Free energy of the spin-½ XYZ model on the bilayer honeycomb lattice with two types of bond at T = 16

The infinite bilayer honeycomb lattice has sites A, B, C and D in each cell (x,y). With a bare letter meaning cell 0, the bonds of type 1 are the translates of A–B, A–C, A–C(−1,0), A–C(0,−1), B–D, B–D(−1,0) and B–D(0,−1); those of type 2 are the translates of C–D. Each site has Pauli matrices X, Y, Z, and H is the sum of XᵢXⱼ + 2 YᵢYⱼ + 4 ZᵢZⱼ over bonds of type 1 and −(1/2) XᵢXⱼ − YᵢYⱼ − 2 ZᵢZⱼ over bonds of type 2. Bound f = −T ln tr e^(−H/T) per site.

Bounds are rounded outwards (lower ones down, upper ones up). Gaps and their scale Δ come from the printed numbers, and Δ is rounded up.

Cover the lattice with copies of a tile of N sites. The product of their Gibbs states gives Nf ≤ −T ln tr e^(−H_tile/T) + ⟨cut bonds⟩ (Gibbs–Bogoliubov). For a lower bound, put bonds related by H's symmetries in one class, and divide each coupling in the tile by the share of its class that the tiles keep. H is then the mean of that tiling's symmetric images, and as f is concave in H, Nf is at least the scaled tile's free energy.

The tile 1 = A, 2 = B, 3 = C, 4 = D has these levels.
even number of ↓: the characteristic polynomial has the factor 16E⁴ − 2856E² + 8320E + 23625, and the levels are −14.404, (−4 − √337)/2, (4 − √265)/2, −1.776, 5.310, (−4 + √337)/2, (4 + √265)/2, 10.871
odd number of ↓: (−1 − 2√85)/2, −19/2, (2 − √145)/2, (1 − 2√13)/2, (1 + 2√13)/2, (2 + √145)/2, 15/2, (−1 + 2√85)/2
With them unrounded, the trace is e^(0.90) + e^(0.70) + e^(0.61) + e^(0.59) + e^(0.38) + … ≈ 18.3036, and the cut bonds average zero, so f ≤ −11.6283. Scaling 1–3, 2–4 by 3 makes the trace e^(2.63) + e^(1.65) + e^(1.38) + e^(0.95) + e^(0.74) + … ≈ 35.667, so f ≥ −14.2970.

These are the bounds from the tiles found to keep the most squared coupling, with times that leave out that search.
N | bonds kept | f ≥ | f ≤ | time
4 | 4 of 8 | −14.2970 | −11.6283 | 0.01 s
8 | 10 of 16 | −13.2487 | −11.7892 | 0.04 s

Now order the sites by y, then x, then letter. Give each a shield, a few earlier sites, and let h be its bonds to earlier sites. By strong subadditivity, f is at least the mean over sites of ⟨h⟩ − T[S(site and shield) − S(shield)]. Each term alone is at least −T ln λmax(R), where R is e^(−h/T) traced over the site.
A has the earlier neighbours C(−1,0), C(0,−1), and R has eigenvalues 2.000, 2.091, 2.284, 2.332. Its shield then grows by D(−1,0), D(0,−1), C(1,−1).
B has the earlier neighbours A, D(−1,0), D(0,−1), and R has eigenvalues 2.087 (×4), 2.222 (×2), 2.680 (×2). Its shield then grows by D(1,−1), C(1,−1).
C has the earlier neighbour A, and R = 2.087. Its shield then grows by C(1,−1), B, D(1,−1), C(−1,0).
D has the earlier neighbours C, B, and R has eigenvalues 2.032, 2.056, 2.151, 2.192. Its shield then grows by D(1,−1), C(1,−1), D(−1,0).
So −4 ln(2.332 × 2.680 × 2.087 × 2.192) gives f ≥ −13.42. The Markov entropy decomposition instead minimizes that mean over density matrices that agree wherever their images under H's symmetries overlap, with shields grown to k sites. Its gap to the best tiling's f ≤ −11.7892 is given relative to Δ = 1.21, the most that the best lower bound lets f lie below −T ln 2.
k | unknown averages | f ≥ | gap/Δ | time
1 | 30 | −12.6573 | 72% | 0.2 s
2 | 33 | −12.4892 | 58% | 0.1 s
3 | 102 | −12.3692 | 48% | 0.2 s
4 | 300 | −12.3075 | 43% | 0.9 s
5 | 1167 | −12.2949 | 42% | 12 s

These are some uncertified averages in the density matrices that attain those bounds.
average | k = 1 | k = 2 | k = 5
⟨XX⟩ on A, B | −0.092 | −0.087 | −0.084
⟨YY⟩ on A, B | −0.148 | −0.138 | −0.127
⟨ZZ⟩ on A, B | −0.369 | −0.396 | −0.233
⟨XX⟩ on A, C | −0.084 | −0.082 | −0.086
⟨YY⟩ on A, C | −0.135 | −0.125 | −0.130
⟨ZZ⟩ on A, C | −0.356 | −0.318 | −0.252
⟨XX⟩ on C, D | 0.020 | 0.018 | 0.022
⟨YY⟩ on C, D | 0.030 | 0.029 | 0.050
⟨ZZ⟩ on C, D | −0.120 | −0.110 | 0.075

With translations as the only lattice symmetry, k = 3 gives −12.5514. For comparison, the high-temperature series −T ln 2 − (609/32)T⁻¹ − (55/4)T⁻² + (71435/256)T⁻³ is no bound. It is set beside the bounds on f here.
T | k = 3 ≥ | tiles ≤ | series
64 | −44.665 | −44.537 | −44.661
32 | −22.799 | −22.533 | −22.780
16 | −12.370 | −11.789 | −12.265
8 | −8.137 | −6.858 | −7.594
4 | −7.245 | −4.940 | −4.030